Three-index conditions on a few orbitals: the cyanide ion (CN⁻), (10e, 8o)

The bond length is set to 1.18 Å. H is the Coulomb Hamiltonian of 10 electrons in the 8 natural orbitals of a ¹A₁ CASSCF/def2-TZVP solution, with 2 inner orbitals (2 a₁) kept full. This finite model is defined by its integrals in double precision, and its lower bounds say nothing about the continuum.

Orbitals (C2v labels; main atomic weights):
1 (a₁): σ; N 2s 57%, C 2s 34%
2 (a₁): nonbonding σ; C 2s 40%, C 2p 27%, N 2s 17%
3 (a₁): σ; N 2p 54%, C 2p 35%
4 (b₁), 5 (b₂): π; N 2p 58%, C 2p 41%
6 (b₁), 7 (b₂): π*; C 2p 57%, N 2p 41%
8 (a₁): σ*; C 2p 32%, N 2p 23%, C 2s 21%

The determinant Φ with occupations |22222000⟩ lies at −92.3384 hartree. E is H's lowest singlet eigenvalue, in millihartree (mEh) from there, and −E will be called the correlation energy. On which orbitals must T1 and T2′ be imposed to mend the DQG lower bound?

Energy bounds are rounded outwards (lower ones down, upper ones up). The gaps and percentages that follow come from the printed numbers.

⟨H⟩ is linear in the one- and two-electron density matrices (the moments), so its minimum under conditions that every state obeys is a lower bound, here certified in interval arithmetic. The minimizing moments are called the optimum. With annihilators a, occupations n = a†a and their total N, ⟨B†B⟩ ≥ 0 for any linear combination B of monomials aa (D), a†a† (Q) or a†a (G). For aaa (T1) or a†aa (T2), the three-electron terms cancel in ⟨B†B + BB†⟩ ≥ 0. T2′ is ⟨B†B + CC†⟩ ≥ 0, where C is of type a†aa and B adds single annihilators to it. The moments are spin-invariant, and obey the sum rules ⟨X(N − 10)⟩ = ⟨XS_z⟩ = 0 for X = 1 or a†a.

Full CI (328 ¹A₁ functions) gives a state Ψ with the leading weights |22222000⟩ 0.935, |22211110⟩ 0.017, |22202200⟩ 0.013, |22220020⟩ 0.013, |22112101⟩ 0.0055, |22121011⟩ 0.0055 and occupations 1.997, 1.991, 1.983, 1.947, 1.947, 0.058, 0.058, 0.019. Ψ proves E ≤ −122.314 and is numerically exact, so a lower bound's gap to that is its own slack. DQG gives E ≥ −130.14 in 0.4 s, a gap of 7.826 mEh, or 6.4% of the correlation energy.

Restricted to k orbitals, T1 and T2′ are matrices with one row for each operator, or k(2k² − k + 1) spin-adapted rows. The DQG optimum, with (uncertified) occupations 1.994, 1.988, 1.981, 1.941, 1.941, 0.067, 0.067, 0.021, violates them by over 10⁻⁵ on 9 of the 28 pairs, 44 of the 56 triples and 70 of the 70 quadruples of orbitals. An eigenvalue is the least value of a condition's mean square over B with coefficients of norm 1. Each line below adds the conditions on one of the most violated sets to DQG, or on all sets of a size at once, as separate matrices.
orbitals | rows | lowest eigenvalue | E ≥ | DQG gap closed
{1,8} | 14 | −0.00043 | −130.11 | 0.4%
{2,3} | 14 | −0.00033 | −130.09 | 0.6%
{2,4,7} | 48 | −0.0026 | −130.04 | 1.3%
{2,5,6} | 48 | −0.0026 | −130.04 | 1.3%
{1,3,8} | 48 | −0.0013 | −129.77 | 4.7%
{1,2,4,7} | 116 | −0.0027 | −130.00 | 1.8%
{1,2,5,6} | 116 | −0.0027 | −130.00 | 1.8%
{2,5,6,8} | 116 | −0.0026 | −130.03 | 1.4%
{2,4,7,8} | 116 | −0.0026 | −130.03 | 1.4%
all pairs | 392 | – | −130.06 | 1.0%
all triples | 2688 | – | −129.15 | 13%
all quadruples | 8120 | – | −128.34 | 23%

Now grow the best of those quadruples, 1 [σ], 2 [nonbonding σ], 5 [π] and 6 [π*], by adding each time the orbital that exposes the lowest eigenvalue. The DQG optimum violates T2′ on the set. Take B₁ = a†₂↓a₆↑a₅↓, B₂ = a†₅↓a₆↓a₂↑ and B₃ = a†₅↑a₆↑a₂↑, with {B₁†, B₂} = 0 (braces are anticommutators).
rounded mean of | Ψ | DQG
{B₁†, B₁} = (1−n₂↓)n₅↓n₆↑ + n₂↓(1−n₅↓)(1−n₆↑) = n₂↓ − n₂↓n₅↓ − n₂↓n₆↑ + n₅↓n₆↑ | 0.0215 | 0.0234
{B₂†, B₂} = n₂↑(1−n₅↓)n₆↓ + (1−n₂↑)n₅↓(1−n₆↓) | 0.0068 | 0.0046
{B₃†, B₃} = n₂↑(1−n₅↑)n₆↑ + (1−n₂↑)n₅↑(1−n₆↑) | 0.0068 | 0.0043
{B₁†, B₃} = [n₆↑ + (1−n₆↑)]a†₅↑a†₅↓a₂↓a₂↑ = a†₅↑a†₅↓a₂↓a₂↑ | 0.0060 | 0.0063
{B₂†, B₃} = −[n₂↑ + (1−n₂↑)]a†₅↑a†₆↓a₆↑a₅↓ = −a†₅↑a†₆↓a₆↑a₅↓ | −0.0026 | −0.0045
For B = B₁ − 2B₂ − 3B₃, the last column gives ⟨B†B + BB†⟩ = 0.0234 + 4×0.0046 + 9×0.0043 − 6×0.0063 − 12×0.0045 = −0.0113, against 0.0427 in Ψ. With 116 rows on {1,2,5,6} (0.5 s), E ≥ −130.00: 1.8% of the DQG gap is closed.

Adding orbital 3, 4, 7 or 8 would expose an eigenvalue of −0.0011, −0.0016, −0.00078 or −0.0010, so 4 [π] is next. The previous optimum violates T1 on the enlarged set. Take B₁ = a₄↑a₂↓a₂↑ and B₂ = a₆↓a₆↑a₄↑.
rounded mean of | Ψ | optimum
{B₁†, B₁} = n₂↑n₂↓n₄↑ + (1−n₂↑)(1−n₂↓)(1−n₄↑) = 1 − n₂↑ − n₂↓ − n₄↑ + n₂↑n₂↓ + n₂↑n₄↑ + n₂↓n₄↑ | 0.9689 | 0.9671
{B₂†, B₂} = n₄↑n₆↑n₆↓ + (1−n₄↑)(1−n₆↑)(1−n₆↓) | 0.0033 | 0.0023
{B₁†, B₂} = [n₄↑ + (1−n₄↑)]a†₂↑a†₂↓a₆↓a₆↑ = a†₂↑a†₂↓a₆↓a₆↑ | −0.0457 | −0.0523
In the last column the cross term's size exceeds the Cauchy–Schwarz limit √(0.9671×0.0023) = 0.0472. For B = B₁ + 15B₂, ⟨B†B + BB†⟩ = 0.9671 + 225×0.0023 − 30×0.0523 = −0.0844, against 0.3404 in Ψ.
The previous optimum violates T2′ on the enlarged set. For B = a†₅↓a₆↑a₄↑, {B†, B} = n₄↑(1−n₅↓)n₆↑ + (1−n₄↑)n₅↓(1−n₆↑) = n₅↓ − n₄↑n₅↓ + n₄↑n₆↑ − n₅↓n₆↑ has the mean 0.0008 in Ψ, but −0.0006 in that optimum. With 230 rows on {1,2,4,5,6} (0.6 s), E ≥ −129.89: 3.2% of the DQG gap is closed.

Adding orbital 3, 7 or 8 would expose an eigenvalue of −0.0013, −0.0055 or −0.0012, so 7 [π*] is next. The previous optimum violates T1 on the enlarged set. Take B₁ = a₅↑a₄↓a₂↑, B₂ = a₅↓a₄↑a₂↑, B₃ = a₇↑a₆↓a₂↑ and B₄ = a₇↓a₆↑a₂↑.
rounded mean of | Ψ | optimum
{B₁†, B₁} = n₂↑n₄↓n₅↑ + (1−n₂↑)(1−n₄↓)(1−n₅↑) = 1 − n₂↑ − n₄↓ − n₅↑ + n₂↑n₄↓ + n₂↑n₅↑ + n₄↓n₅↑ | 0.9504 | 0.9473
{B₂†, B₂} = n₂↑n₄↑n₅↓ + (1−n₂↑)(1−n₄↑)(1−n₅↓) | 0.9504 | 0.9473
{B₃†, B₃} = n₂↑n₆↓n₇↑ + (1−n₂↑)(1−n₆↓)(1−n₇↑) | 0.0078 | 0.0088
{B₄†, B₄} = n₂↑n₆↑n₇↓ + (1−n₂↑)(1−n₆↑)(1−n₇↓) | 0.0078 | 0.0086
{B₁†, B₂} = [n₂↑ + (1−n₂↑)]a†₄↓a†₅↑a₅↓a₄↑ = a†₄↓a†₅↑a₅↓a₄↑ | −0.0040 | −0.0057
{B₁†, B₃} = [n₂↑ + (1−n₂↑)]a†₄↓a†₅↑a₇↑a₆↓ = a†₄↓a†₅↑a₇↑a₆↓ | −0.0765 | −0.0861
{B₁†, B₄} = [n₂↑ + (1−n₂↑)]a†₄↓a†₅↑a₇↓a₆↑ = a†₄↓a†₅↑a₇↓a₆↑ | 0.0265 | 0.0332
{B₂†, B₃} = [n₂↑ + (1−n₂↑)]a†₄↑a†₅↓a₇↑a₆↓ = a†₄↑a†₅↓a₇↑a₆↓ | 0.0265 | 0.0332
{B₂†, B₄} = [n₂↑ + (1−n₂↑)]a†₄↑a†₅↓a₇↓a₆↑ = a†₄↑a†₅↓a₇↓a₆↑ | −0.0765 | −0.0861
{B₃†, B₄} = [n₂↑ + (1−n₂↑)]a†₆↓a†₇↑a₇↓a₆↑ = a†₆↓a†₇↑a₇↓a₆↑ | −0.0040 | −0.0047
For B = B₁ − B₂ + 7B₃ − 8B₄, the last column gives ⟨B†B + BB†⟩ = 0.9473 + 0.9473 + 49×0.0088 + 64×0.0086 + 2×0.0057 − 14×0.0861 − 16×0.0332 − 14×0.0332 − 16×0.0861 + 112×0.0047 = −0.1650, against 0.1482 in Ψ.
The previous optimum violates T2′ on the enlarged set. Take B₁ = a†₅↓a₇↑a₄↑, B₂ = a†₇↓a₇↑a₆↑ and B₃ = a†₄↓a₇↑a₅↑.
rounded mean of | Ψ | optimum
{B₁†, B₁} = n₄↑(1−n₅↓)n₇↑ + (1−n₄↑)n₅↓(1−n₇↑) = n₅↓ − n₄↑n₅↓ + n₄↑n₇↑ − n₅↓n₇↑ | 0.0292 | 0.0330
{B₂†, B₂} = n₆↑n₇↑(1−n₇↓) + (1−n₆↑)(1−n₇↑)n₇↓ | 0.0081 | 0.0071
{B₃†, B₃} = (1−n₄↓)n₅↑n₇↑ + n₄↓(1−n₅↑)(1−n₇↑) | 0.0008 | 0.0000
{B₁†, B₂} = [n₇↑ + (1−n₇↑)]a†₄↑a†₇↓a₆↑a₅↓ = a†₄↑a†₇↓a₆↑a₅↓ | −0.0136 | −0.0150
{B₁†, B₃} = −[n₇↑ + (1−n₇↑)]a†₄↑a†₄↓a₅↓a₅↑ = −a†₄↑a†₄↓a₅↓a₅↑ | −0.0026 | 0.0005
{B₂†, B₃} = [n₇↑ + (1−n₇↑)]a†₄↓a†₆↑a₇↓a₅↑ = a†₄↓a†₆↑a₇↓a₅↑ | 0.0010 | 0.0009
For B = B₁ + 2B₂ − 2B₃, the last column gives ⟨B†B + BB†⟩ = 0.0330 + 4×0.0071 + 4×0.0000 − 4×0.0150 − 4×0.0005 − 8×0.0009 = −0.0078, against 0.0128 in Ψ. With 402 rows on {1,2,4,5,6,7} (0.9 s), E ≥ −128.94: 15% of the DQG gap is closed.

Adding orbital 3 or 8 would expose an eigenvalue of −0.0019 or −0.0013, so 3 [σ] is next. The previous optimum violates T2′ on the enlarged set. For B = a†₂↓a₃↑a₂↑, {B†, B} = n₂↑(1−n₂↓)n₃↑ + (1−n₂↑)n₂↓(1−n₃↑) = n₂↓ − n₂↑n₂↓ + n₂↑n₃↑ − n₂↓n₃↑ has the mean 0.0002 in Ψ, but −0.0002 in that optimum. With 644 rows on {1,2,3,4,5,6,7} (2.0 s), E ≥ −128.14: 26% of the DQG gap is closed.

Orbital 8 [σ*] comes last. With 968 rows on {1,2,3,4,5,6,7,8} (2.5 s), E ≥ −123.001: 91% of the DQG gap is closed, and 0.687 mEh (0.56% of the correlation energy) is left.

Leaving one orbital out loses part of the full gain, from DQG to T1 and T2′ on all orbitals:
orbital | occupation in Ψ | E ≥ | share of the full gain lost
1 [σ] | 1.997 | −128.01 | 70%
2 [nonbonding σ] | 1.991 | −126.35 | 47%
3 [σ] | 1.983 | −128.03 | 70%
4 [π] | 1.947 | −127.27 | 60%
5 [π] | 1.947 | −127.27 | 60%
6 [π*] | 0.058 | −127.32 | 60%
7 [π*] | 0.058 | −127.32 | 60%
8 [σ*] | 0.019 | −128.14 | 72%